Weighted Anderson clusters for the spin-1 Heisenberg three-leg ladder

Each cell n ∈ ℤ has spins aₙ, bₙ and cₙ of length 1 (ħ = 1), and

H = Σₙ [aₙ·aₙ₊₁ + bₙ·bₙ₊₁ + cₙ·cₙ₊₁ + 2 (aₙ·bₙ + bₙ·cₙ)].

Bound the ground-state energy per cell, e, by sharing each coupling among its copies in a finite cluster, equally and then optimally.

Gaps and percentage ranges come from the printed, rounded bounds, and the ranges are rounded outwards (lower ends down, upper ends up).

If the translates of K add up to H, then e is at least K's lowest level. All bounds are verified and rounded outwards. On the consecutive sites b₁, c₁, a₂, b₂, c₂, a₃ (written b₁…a₃), equal shares give

K = a₂·a₃ + b₁·b₂ + c₁·c₂ + 2 a₂·b₂ + b₁·c₁ + b₂·c₂.

The lowest sectors of K begin at −9.829 for total spin 0 (15 multiplets), −9.392 for 1 (36), −8.202 for 2 (40) and −6.204 for 3 (29). So e ≥ −9.829.

The lowest multiplet has ⟨b₁·c₁⟩ = −1.49 and ⟨b₂·c₂⟩ = −1.23. To first order, moving part of a positive coupling to a copy with a higher mean raises the level. Optimizing and rounding gives

K = a₂·a₃ + b₁·b₂ + c₁·c₂ + 2 a₂·b₂ + 2 b₂·c₂.

The lowest sectors of K begin at −9.6982 for total spin 0, −9.405 for 1, −8.733 for 2 and −7.318 for 3. So e ≥ −9.699.

Matrix-product states of bond dimension χ give e ≤ −8.075 (χ = 2), −8.434 (χ = 4), −8.609 (χ = 8), −8.646 (χ = 16), −8.663 (χ = 32) and −8.666 (χ = 48). For 6 of the 10 clusters tried, picked by their results, the table has the lower bound with equal shares, that level's total spin, and the bound with optimized shares. A gap is the distance to −8.666 as a fraction of |e| ≈ 8.666.

cluster | spins | states | equal shares | total spin | gap | optimized | gap | time
a₁…c₂ | 6 | 729 | −9.699 | 0 | 12% | −9.699 | 12% | 0.02 s
a₁…a₃ | 7 | 2187 | −9.317 | 1 | 7.5% | −9.300 | 7.3% | 0.07 s
b₁…b₃ | 7 | 2187 | −9.557 | 1 | 10% | −9.377 | 8.2% | 0.05 s
c₁…c₃ | 7 | 2187 | −9.317 | 1 | 7.5% | −9.300 | 7.3% | 0.07 s
a₁…b₃ | 8 | 6561 | −9.457 | 0 | 9.1% | −9.190 | 6.0% | 0.2 s
a₁…c₃ | 9 | 19683 | −9.029 | 1 | 4.2% | −8.929 | 3.0% | 0.8 s

So −8.929 ≤ e ≤ −8.666. The lower bound comes from the row a₁…c₃, whose shares are listed below. On b₁…b₃ optimizing gains 0.180. With the rest kept equal, reweighting bₙ·bₙ₊₁ alone recovers under 0.1% of the unrounded gain; aₙ·bₙ and bₙ·cₙ alone, over 99.9%.

On a₁…c₃, the rounded shares below, listed from left to right, prove e ≥ −8.929. At the optimum, some state of the lowest level gives all copies of a term one mean. The means are uncertified.

term | copies' means at equal shares | new shares | common mean at the optimum | trial state
aₙ·aₙ₊₁ | −1.28, −1.28 | 0.5, 0.5 | −1.239 | −1.133
bₙ·bₙ₊₁ | −1.08, −1.08 | 0.5, 0.5 | −1.029 | −0.930
cₙ·cₙ₊₁ | −1.28, −1.28 | 0.5, 0.5 | −1.239 | −1.133
aₙ·bₙ | −1.39, −1.26, −1.39 | 0.25, 1.5, 0.25 | −1.355 | −1.367
bₙ·cₙ | −1.39, −1.26, −1.39 | 0.25, 1.5, 0.25 | −1.355 | −1.367

The classical energy is −7, so fluctuations deepen it by 23.8 to 27.6%. Linear spin-wave theory gives −8.5494, above [−8.929, −8.666].

With coupling J on aₙ·bₙ and bₙ·cₙ, the cluster b₁…a₃ has these rounded best shares. The upper bounds use χ ≤ 16.

J | equal-share bound | shares of bₙ·cₙ | e ≥ | e ≤
0.5 | −6.351 | 0, 0.5 | −6.348 | −4.896
1 | −7.277 | 0, 1 | −7.248 | −6.034
3 | −12.718 | 0, 3 | −12.442 | −11.448
4 | −15.752 | 0, 4 | −15.293 | −14.331